Envelope bounds from Coulomb and oscillator tangents

(a) A particle in four dimensions has H = −∇² + V with V = ln(r + 4) − 1/√r (ħ²/2m = 1). E(n, ℓ) is the level with n radial nodes and angular momentum ℓ. Enclose E(0, 4), E(1, 0) and E(2, 1).
(b) As in (a), with V = 4 ln(r + 4) − 1/√r.
(c) As in (a), with V = 8 ln(r + 4) − 1/√r.

Bounds are rounded outwards (lower ones down, upper ones up). Percentage gaps come from the rounded numbers as printed.

(a) Here V′ = 1/(2r^(3/2)) + 1/(r + 4), and
  (r²V′)′ = 1/(4√r) + r(r + 8)/(r + 4)² ≥ 0
  (V′/r)′ = −5/(4r^(7/2)) − 2(r + 2)/(r²(r + 4)²) ≤ 0
So V is convex in −1/r and concave in r². It lies above each tangent A − Z/r, with levels A − Z²/(2n + 2ℓ + 3)², and below each tangent B + ω²r², with levels B + ω(4n + 2ℓ + 4).

E(0, 4). The best Coulomb contact solves r³V′ = 121/2, near r = 8.43. At r = 529/64, Z = r²V′ = 352061/50240 and A = V + rV′ = 9027/18055 + ln(785/64), so E ≥ 9027/18055 + ln(785/64) − (352061/552640)² > 2.600. For the oscillator r³V′ = 72 near 9.14. At r = 9, ω² = V′/(2r) = 67/12636 and B = V − rV′/2 = ln 13 − 119/156, so E ≤ ln 13 − 119/156 + 12√(67/12636) < 2.676.

E(1, 0). The best Coulomb contact solves r³V′ = 25/2, near r = 4.08. At r = 4, Z = r²V′ = 3 and A = V + rV′ = 1/4 + ln 8, so E ≥ 1/4 + ln 8 − (3/5)² = ln 8 − 11/100 > 1.969. For the oscillator r³V′ = 32 near 6.28. At r = 25/4, ω² = V′/(2r) = 1328/128125 and B = V − rV′/2 = ln(41/4) − 33/41, so E ≤ ln(41/4) − 33/41 + 8√(1328/128125) < 2.337.

E(2, 1). The best Coulomb contact solves r³V′ = 81/2, near r = 7.00. At r = 25/4, Z = r²V′ = 415/82 and A = V + rV′ = 84/205 + ln(41/4), so E ≥ 84/205 + ln(41/4) − (415/738)² > 2.420. For the oscillator r³V′ = 98 near 10.6. At r = 49/4, ω² = V′/(2r) = 3264/1092455 and B = V − rV′/2 = ln(65/4) − 334/455, so E ≤ ln(65/4) − 334/455 + 14√(3264/1092455) < 2.820.

The bounds, and their gap as a share of the state's kinetic energy, are
level | lower | upper | numerical (uncertified) | kinetic energy (uncertified) | gap
E(0, 4) | 2.600 | 2.676 | 2.6372 | 0.427 | 18%
E(1, 0) | 1.969 | 2.337 | 2.1780 | 0.397 | 93%
E(2, 1) | 2.420 | 2.820 | 2.6469 | 0.427 | 94%

(b) Here V′ = 1/(2r^(3/2)) + 4/(r + 4), and
  (r²V′)′ = 1/(4√r) + 4r(r + 8)/(r + 4)² ≥ 0
  (V′/r)′ = −5/(4r^(7/2)) − 8(r + 2)/(r²(r + 4)²) ≤ 0
So V is convex in −1/r and concave in r².

E(0, 4). The best Coulomb contact solves r³V′ = 121/2, near r = 4.98. At r = 81/16, Z = r²V′ = 14427/1160 and A = V + rV′ = 2626/1305 + 4 ln(145/16), so E ≥ 2626/1305 + 4 ln(145/16) − (14427/12760)² > 9.55. For the oscillator r³V′ = 72 near 5.36. At r = 49/9, ω² = V′/(2r) = 242919/5714380 and B = V − rV′/2 = 4 ln(85/9) − 4019/2380, so E ≤ 4 ln(85/9) − 4019/2380 + 12√(242919/5714380) < 9.77.

E(1, 0). The best Coulomb contact solves r³V′ = 25/2, near r = 2.58. At r = 25/9, Z = r²V′ = 5915/1098 and A = V + rV′ = 817/610 + 4 ln(61/9), so E ≥ 817/610 + 4 ln(61/9) − (1183/1098)² > 7.83. For the oscillator r³V′ = 32 near 3.81. At r = 4, ω² = V′/(2r) = 9/128 and B = V − rV′/2 = 4 ln 8 − 13/8, so E ≤ 4 ln 8 − 13/8 + 8√(9/128) < 8.82.

E(2, 1). The best Coulomb contact solves r³V′ = 81/2, near r = 4.20. At r = 4, Z = r²V′ = 9 and A = V + rV′ = 7/4 + 4 ln 8, so E ≥ 7/4 + 4 ln 8 − 1² = 3/4 + 4 ln 8 > 9.06. For the oscillator r³V′ = 98 near 6.12. At r = 25/4, ω² = V′/(2r) = 4328/128125 and B = V − rV′/2 = 4 ln(41/4) − 141/82, so E ≤ 4 ln(41/4) − 141/82 + 14√(4328/128125) < 10.17.

The bounds, and their gap as a share of the state's kinetic energy, are
level | lower | upper | numerical (uncertified) | kinetic energy (uncertified) | gap
E(0, 4) | 9.55 | 9.77 | 9.669 | 1.23 | 18%
E(1, 0) | 7.83 | 8.82 | 8.467 | 1.04 | 95%
E(2, 1) | 9.06 | 10.17 | 9.760 | 1.24 | 90%

(c) Here V′ = 1/(2r^(3/2)) + 8/(r + 4), and
  (r²V′)′ = 1/(4√r) + 8r(r + 8)/(r + 4)² ≥ 0
  (V′/r)′ = −5/(4r^(7/2)) − 16(r + 2)/(r²(r + 4)²) ≤ 0
So V is convex in −1/r and concave in r².

E(0, 4). The best Coulomb contact solves r³V′ = 121/2, near r = 3.81. At r = 529/144, Z = r²V′ = 1195609/79560 and A = V + rV′ = 90706/25415 + 8 ln(1105/144), so E ≥ 90706/25415 + 8 ln(1105/144) − (1195609/875160)² > 18.00. For the oscillator r³V′ = 72 near 4.09. At r = 4, ω² = V′/(2r) = 17/128 and B = V − rV′/2 = 8 ln 8 − 21/8, so E ≤ 8 ln 8 − 21/8 + 12√(17/128) < 18.39.

E(1, 0). The best Coulomb contact solves r³V′ = 25/2, near r = 2.03. At r = 49/25, Z = r²V′ = 43631/7450 and A = V + rV′ = 4743/2086 + 8 ln(149/25), so E ≥ 4743/2086 + 8 ln(149/25) − (43631/37250)² > 15.18. For the oscillator r³V′ = 32 near 2.95. At r = 25/9, ω² = V′/(2r) = 176823/762500 and B = V − rV′/2 = 8 ln(61/9) − 583/244, so E ≤ 8 ln(61/9) − 583/244 + 8√(176823/762500) < 16.78.

E(2, 1). The best Coulomb contact solves r³V′ = 81/2, near r = 3.24. At r = 81/25, Z = r²V′ = 113121/9050 and A = V + rV′ = 10759/3258 + 8 ln(181/25), so E ≥ 10759/3258 + 8 ln(181/25) − (12569/9050)² > 17.21. For the oscillator r³V′ = 98 near 4.65. At r = 81/16, ω² = V′/(2r) = 783616/8562105 and B = V − rV′/2 = 8 ln(145/16) − 3641/1305, so E ≤ 8 ln(145/16) − 3641/1305 + 14√(783616/8562105) < 19.08.

The bounds, and their gap as a share of the state's kinetic energy, are
level | lower | upper | numerical (uncertified) | kinetic energy (uncertified) | gap
E(0, 4) | 18.00 | 18.39 | 18.227 | 2.11 | 18%
E(1, 0) | 15.18 | 16.78 | 16.244 | 1.73 | 92%
E(2, 1) | 17.21 | 19.08 | 18.423 | 2.12 | 88%